A sum of squares for a cluster–Ising model on a triangle with a tail

Each site has a spin ½ with Pauli matrices X, Y, Z, and a string is a product of these. Enclose the lowest eigenvalue E₀ of
  (a) H = −4X₁Z₂Z₃ − 2Z₁X₂Z₃ − 4Z₁Z₂X₃Z₄ − Z₃X₄ + X₁X₂ − X₁X₃ − X₂X₃ + X₃X₄
  (b) H = −2X₁Z₂Z₃ − 2Z₁X₂Z₃ − 2Z₁Z₂X₃Z₄ − 2Z₃X₄ + 3Z₁Z₂ + 3Z₁Z₃ + 3Z₂Z₃ + 3Z₃Z₄

Bounds are rounded outwards (lower ones down, upper ones up). Unless stated otherwise, percentages come from the rounded numbers as printed.

(a) Giving each term its own lowest eigenvalue, E₀ ≥ −15. The aim is to write the energy as a constant plus squares A†A, whose means cannot be negative. In A†A, two strings with real coefficients leave a cross term only if they commute, and a relative factor i reverses that. Take
  A₁ = 6 − 4Z₁X₂Z₃ + 2X₁X₂ − 3X₂X₃ − 2X₁Y₂Y₃ − X₁Z₂X₄ − Y₁Y₃Z₄
    A₁² = 71 − 48Z₁X₂Z₃ + 24X₁X₂ − 36X₂X₃ − 24X₁Y₂Y₃ − 12X₁Z₂X₄ − 12Y₁Y₃Z₄ + 8Y₁Y₂Z₃X₄ − 8X₁X₂X₃Z₄ − 12X₁X₃ − 12X₁Z₂Z₃ + 2Z₁Z₂Y₃Y₄
  A₂ = 2X₁Z₂Z₃ + X₁X₂ − 12X₂X₃ − 2iX₂Y₃X₄ − 4iZ₁Y₂Z₄ − 2X₂X₄ − 6X₁Y₂Y₃
    A₂†A₂ = 209 + 48X₁Y₂Y₃ + 24X₂X₃ − 24X₁X₃ − 4X₁X₄ − 48Z₃X₄ − 96Z₁Z₂X₃Z₄ + 48X₃X₄ − 144X₁Z₂Z₃ + 16Z₁Z₂Y₃Y₄ + 24X₁Z₂X₄ + 48Y₁Y₃Z₄
  A₃ = 5X₁Z₂Z₃ − 2iY₁X₂ − 5Z₁X₂X₄
    A₃†A₃ = 54 − 50Y₁Y₂Z₃X₄ + 20X₁X₄
Let W = 10A₁² + 5A₂†A₂ + A₃†A₃, and compare it with the energy term by term:
operator | coefficient in W | in 240H
X₁Z₂Z₃ | 10·(−12) + 5·(−144) = −840 | −960
Z₁X₂Z₃ | 10·(−48) = −480 | −480
Z₁Z₂X₃Z₄ | 5·(−96) = −480 | −960
Z₃X₄ | 5·(−48) = −240 | −240
X₁X₂ | 10·24 = 240 | 240
X₁X₃ | 10·(−12) + 5·(−24) = −240 | −240
X₂X₃ | 10·(−36) + 5·24 = −240 | −240
X₃X₄ | 5·48 = 240 | 240
X₁Y₂Y₃ | 10·(−24) + 5·48 = 0 | 0
X₁Z₂X₄ | 10·(−12) + 5·24 = 0 | 0
Y₁Y₃Z₄ | 10·(−12) + 5·48 = 120 | 0
Y₁Y₂Z₃X₄ | 10·8 − 50 = 30 | 0
X₁X₂X₃Z₄ | 10·(−8) = −80 | 0
Z₁Z₂Y₃Y₄ | 10·2 + 5·16 = 100 | 0
X₁X₄ | 5·(−4) + 20 = 0 | 0
1 | 10·71 + 5·209 + 54 = 1809 | 0
So 240H = W − 1809 − 120X₁Z₂Z₃ − 480Z₁Z₂X₃Z₄ − 120Y₁Y₃Z₄ − 30Y₁Y₂Z₃X₄ + 80X₁X₂X₃Z₄ − 100Z₁Z₂Y₃Y₄. As ⟨W⟩ ≥ 0 and no string's mean exceeds 1 in size, E₀ ≥ (−1809 − 120 − 480 − 120 − 30 − 80 − 100)/240 = −11.4125.

For an upper bound, take the state with Z₁X₂Z₃ = X₁Z₂Z₃ = Z₃X₄ = Z₁Z₂X₃Z₄ = 1. Only products of the fixed strings have nonzero means, so ⟨X₁X₂⟩ = ⟨X₁X₃⟩ = ⟨X₂X₃⟩ = ⟨X₃X₄⟩ = 0. This gives ⟨H⟩ = −4 − 2 − 4 − 1 = −11.

Hence −11.4125 ≤ E₀ ≤ −11, a gap of 3.8% of the trial energy's depth below the spectrum's mean (at 0). Numerically (uncertified) E₀ ≈ −11.2309, so the upper bound has 56% of the slack. Of the unrounded lower bound's slack in the ground state, in shares rounded to add up, the squares in turn hold 28%, 34%, 8%, and the leftover terms 30%.

(b) Term by term, E₀ ≥ −20. H is unchanged by the site permutation (1 2). Average the ground state over the group that this generates, and write ≃ between operators that then have equal means. Then H ≃ −4Z₁X₂Z₃ − 2Z₁Z₂X₃Z₄ − 2Z₃X₄ + 3Z₁Z₂ + 6Z₁Z₃ + 3Z₃Z₄. Take
  A₁ = 10 − 8X₁Z₂Z₃ + 5Z₁Z₂ + 6Z₁Z₃ + 3Z₂Z₃
    A₁² = 234 − 160X₁Z₂Z₃ + 136Z₁Z₂ + 150Z₁Z₃ + 120Z₂Z₃ − 48X₁ ≃ 234 − 160Z₁X₂Z₃ + 136Z₁Z₂ + 270Z₁Z₃ − 48X₁
  A₂ = 6Z₁Z₂X₃Z₄ − 3Z₃X₄ + 4iZ₁Y₂X₃Z₄ − Z₁X₂X₄ − 2Y₁Y₃Z₄
    A₂†A₂ = 66 − 36Z₁Z₂Y₃Y₄ + 48X₂ + 12Y₂X₃Y₄ − 24X₁Z₂Z₃ + 6Z₁X₂Z₃ − 12Y₁X₃Y₄ − 4X₁X₂Y₃Y₄ ≃ 66 − 36Z₁Z₂Y₃Y₄ + 48X₁ − 18Z₁X₂Z₃ − 4X₁X₂Y₃Y₄
  A₃ = 5Z₃ + 3Z₄ − 2X₄ − 2iZ₁Z₂Y₃Z₄
    A₃†A₃ = 42 + 30Z₃Z₄ − 20Z₃X₄ − 20Z₁Z₂X₃Z₄ + 8Z₁Z₂Y₃Y₄
Let W = 2A₁² + 2A₂†A₂ + 9A₃†A₃:
operator | in W | in 90H
Z₁X₂Z₃ | 2·(−160) + 2·(−18) = −356 | −360
Z₁Z₂X₃Z₄ | 9·(−20) = −180 | −180
Z₃X₄ | 9·(−20) = −180 | −180
Z₁Z₂ | 2·136 = 272 | 270
Z₁Z₃ | 2·270 = 540 | 540
Z₃Z₄ | 9·30 = 270 | 270
X₁ | 2·(−48) + 2·48 = 0 | 0
Z₁Z₂Y₃Y₄ | 2·(−36) + 9·8 = 0 | 0
X₁X₂Y₃Y₄ | 2·(−4) = −8 | 0
1 | 2·234 + 2·66 + 9·42 = 978 | 0
So 90H ≃ W − 978 − 4Z₁X₂Z₃ − 2Z₁Z₂ + 8X₁X₂Y₃Y₄. Thus E₀ ≥ (−978 − 4 − 2 − 8)/90 = −496/45 ≥ −11.0223.

For an upper bound, start from the state with Z₁X₂Z₃ = X₁Z₂Z₃ = Z₃X₄ = Z₁Z₂X₃Z₄ = 1. With c = cos θ and s = sin θ, U = exp(iθG/2) has U†PU = cP + i·sPG if P anticommutes with G. Apply U in turn for
  G = Y₄, c₁ = 4/5, s₁ = −3/5
  G = Y₁Z₂, c₂ = 4/5, s₂ = −3/5
  G = Y₁Z₃, c₃ = 12/13, s₃ = −5/13
Only products of the fixed strings have nonzero means in the starting state, so ⟨X₁Z₂Z₃⟩ = c₂c₃ = 48/65, ⟨Z₁X₂Z₃⟩ = c₃ = 12/13, ⟨Z₁Z₂X₃Z₄⟩ = c₁c₂ = 16/25, ⟨Z₃X₄⟩ = c₁ = 4/5, ⟨Z₁Z₂⟩ = c₂s₃ = −4/13, ⟨Z₁Z₃⟩ = s₂c₃ = −36/65, ⟨Z₂Z₃⟩ = 0, ⟨Z₃Z₄⟩ = s₁ = −3/5. This gives ⟨H⟩ = −2·(48/65) − 2·(12/13) − 2·(16/25) − 2·(4/5) + 3·(−4/13) + 3·(−36/65) + 3·(−3/5) = −3441/325 ≤ −10.5876.

Hence −11.0223 ≤ E₀ ≤ −10.5876, a gap of 4.1% of the trial energy's depth below the spectrum's mean (at 0). Numerically E₀ ≈ −10.8074, so the upper bound has 51% of the slack. The squares hold 17%, 32%, 36%, and the leftover terms 15%.